The 3pσ level of AlHe¹⁴⁺ at R = 2.5 bohr

An electron in ℝ³ has H = −½Δ − 13/r_A − 2/r_B in atomic units, with A and B fixed 2.5 apart. In ξ = (r_A+r_B)/2.5 and η = (r_B−r_A)/2.5, 3pσ has axial angular momentum m = 0, one node in ξ and one node in η. We enclose the 3pσ eigenvalue E.

Bounds are rounded outwards (lower ones down, upper ones up). Gaps and percentages come from the printed numbers, unless stated otherwise.

At R = 0 the level is the 3p state of charge 15, at −25/2. 2sσ and 3pσ never cross, so at large R they end at −169/8 (n = 2 on A) and −169/18 (n = 3 on A), 3pσ with parabolic numbers n₁ = 1, n₂ = 1. The multipole series −169/18 − 2/R + 72/(169R³) estimates −10.1616, without proof.

With E = −(8/25)p², 2r_Ar_B(H−E) splits into
X = −∂(ξ²−1)∂ + p²(ξ²−1) − 37.5ξ on ξ > 1 and Y = −∂(1−η²)∂ + p²(1−η²) − 27.5η on |η| < 1.
Let α be X's second eigenvalue, and β Y's second. Both grow with p, and they cancel at the p of 3pσ. So any p and λ with α ≥ λ ≥ −β prove E ≥ −(8/25)p², and the reverse inequalities prove the reverse.

For a lower bound take p = 5.67 and λ = −8.5, and put ν = 37.5/2p = 625/189 and x = 11.34(ξ−1). Expand in Laguerre functions, f = e^(−x/2) Σ cₖLₖ(x). X is the diagonal 22.68(k+1/2) − ν(ν−1) − 37.5, plus D†D with D = x d/dx + x/2 − 436/189. D†D is a sum of squares that link neighbouring k. Dropping the squares that reach k ≥ 3 can only lower X + 8.5. It leaves a diagonal tail ≥ 42.7 and this form, exact in the proof and rounded here:
−25.29c₀² − 2.609c₁² + 20.07c₂² + (2.307c₀ + c₁)² + (1.307c₁ + 2c₂)².
Gaussian elimination, here and below on the exact form, gives the pivots −20.0 (c₀), 0.366 (c₁), 5.40 (c₂). Each negative one counts an eigenvalue under λ, and with one negative pivot, α ≥ −8.5.

On series Σ (2l+1)uₗPₗ(η) of Legendre polynomials, Y − 8.5 has the form Σ [(2l+1)(l²+l−36)uₗ² + 27.5(l+1)(uₗ−uₗ₊₁)² + 32.1489(l+1)(l+2)(uₗ−uₗ₊₂)²/(2l+3)]. Dropping the squares that reach l ≥ 9 leaves a tail ≥ 54 and this symmetric 9×9 band matrix:
l | diagonal | to l+1 | to l+2 | pivot
0 | 12.93 | −27.5 | −21.43 | 12.9
1 | 19.08 | −55 | −38.58 | −39.4
2 | 64.05 | −82.5 | −55.11 | 285
3 | 134.5 | −110 | −71.44 | 171
4 | 246.3 | −137.5 | −87.68 | 169
5 | 411.8 | −165 | −103.9 | 186
6 | 643.2 | −192.5 | −120.0 | 235
7 | 816.4 | −220 | – | 274
8 | 952.0 | – | – | 331
With one negative pivot, β ≥ 8.5 and E ≥ −(8/25)(5.67)² ≥ −10.29.

For an upper bound keep every square, but set the coefficients with k ≥ 3 or l ≥ 9 to zero, which can only raise α and β. At p = 5.62, λ = −8.7 and ν = 1875/562, X + 8.7 gives
−25.35c₀² − 2.875c₁² + 19.61c₂² + (2.336c₀ + c₁)² + (1.336c₁ + 2c₂)² + (0.3363c₂)²,
with pivots −19.9 (c₀), 0.185 (c₁), −14.8 (c₂), so α < −8.7. Y − 8.7 gives Σ [(2l+1)(l²+l−36.2)uₗ² + 27.5(l+1)(uₗ−uₗ₊₁)² + 31.5844(l+1)(l+2)(uₗ−uₗ₊₂)²/(2l+3)]:
l | diagonal | to l+1 | to l+2 | pivot
0 | 12.36 | −27.5 | −21.06 | 12.4
1 | 17.80 | −55 | −37.90 | −43.4
2 | 61.70 | −82.5 | −54.14 | 265
3 | 131.2 | −110 | −70.19 | 164
4 | 242.0 | −137.5 | −86.14 | 159
5 | 406.5 | −165 | −102.0 | 164
6 | 637.0 | −192.5 | −117.9 | 162
7 | 945.3 | −220 | – | 91.8
8 | 1344 | – | – | −1257
With 2 negative pivots, β < 8.7 and E < −10.10.

Keeping N Laguerre and L Legendre terms, and tuning p, gives these bounds on E. The spreads are the distances between the two bounds on α, and on β, at the true p.
N | L | α spread | β spread | lower | upper | gap/(−E) | time
0 | 0 | – | – | −36.8 | none | – | 7 ms
3 | 3 | 0.001 | 46 | −26.2 | −6.0 | 199% | 8 ms
3 | 5 | 0.001 | 12 | −13.4 | −8.7 | 46% | 7 ms
3 | 7 | 0.001 | 4 | −11.1 | −9.9 | 12% | 7 ms
3 | 9 | 0.001 | 0.2 | −10.219 | −10.157 | 0.61% | 8 ms
3 | 11 | 0.001 | 0.004 | −10.1669 | −10.1654 | 0.015% | 8 ms
4 | 13 | 2×10⁻⁶ | 3×10⁻⁵ | −10.1656332 | −10.1656251 | 8.0×10⁻⁵% | 8 ms
4 | 15 | 2×10⁻⁶ | 9×10⁻⁸ | −10.16562628 | −10.16562568 | 5.9×10⁻⁶% | 10 ms
The first row, with no squares, solves 6p + 18.75/p − 351.5625/p² = 63. With long cuts but one whole group of squares omitted, the bound is −22.9 without 27.5(1−η) (125% too low), −19.3 without p²(1−η²) (90% too low) and −10.89 without D†D (7.1% too low). The estimate −10.1616 was 0.040% too high.

Uncertified, the eigenfunctions of X and Y for 3pσ have ⟨ξ⟩ = 1.284, ⟨ξ²⟩ = 1.700, ⟨η⟩ = 0.739 and ⟨η²⟩ = 0.581. So ⟨1/r_A⟩ = (4/5)(1.284 + 0.739)/(1.700 − 0.581) = 1.45, ⟨1/r_B⟩ = (4/5)(1.284 − 0.739)/(1.700 − 0.581) = 0.390. Their unrounded values give ⟨−½Δ⟩ = 9.43 and, by the virial theorem, dE/dR = 0.29.

Changing the number of ξ nodes from 1, cuts that reach a gap of 0.01% before rounding give:
level | ξ, η nodes | p | N | L | E
2pσ | 0, 1 | 8.3 | 2 | 13 | [−22.006, −22.003]
3pσ | 1, 1 | 5.6 | 3 | 12 | [−10.167, −10.165]
4pσ | 2, 1 | 4.3 | 5 | 10 | [−5.9203, −5.9197]
5pσ | 3, 1 | 3.5 | 6 | 10 | [−3.8928, −3.8926]
6pσ | 4, 1 | 2.9 | 7 | 9 | [−2.7598, −2.7594]
Written as −225/(2(n−δ)²), their midpoints have the quantum defects δ ≈ −0.261, −0.327, −0.359, −0.376 and −0.385.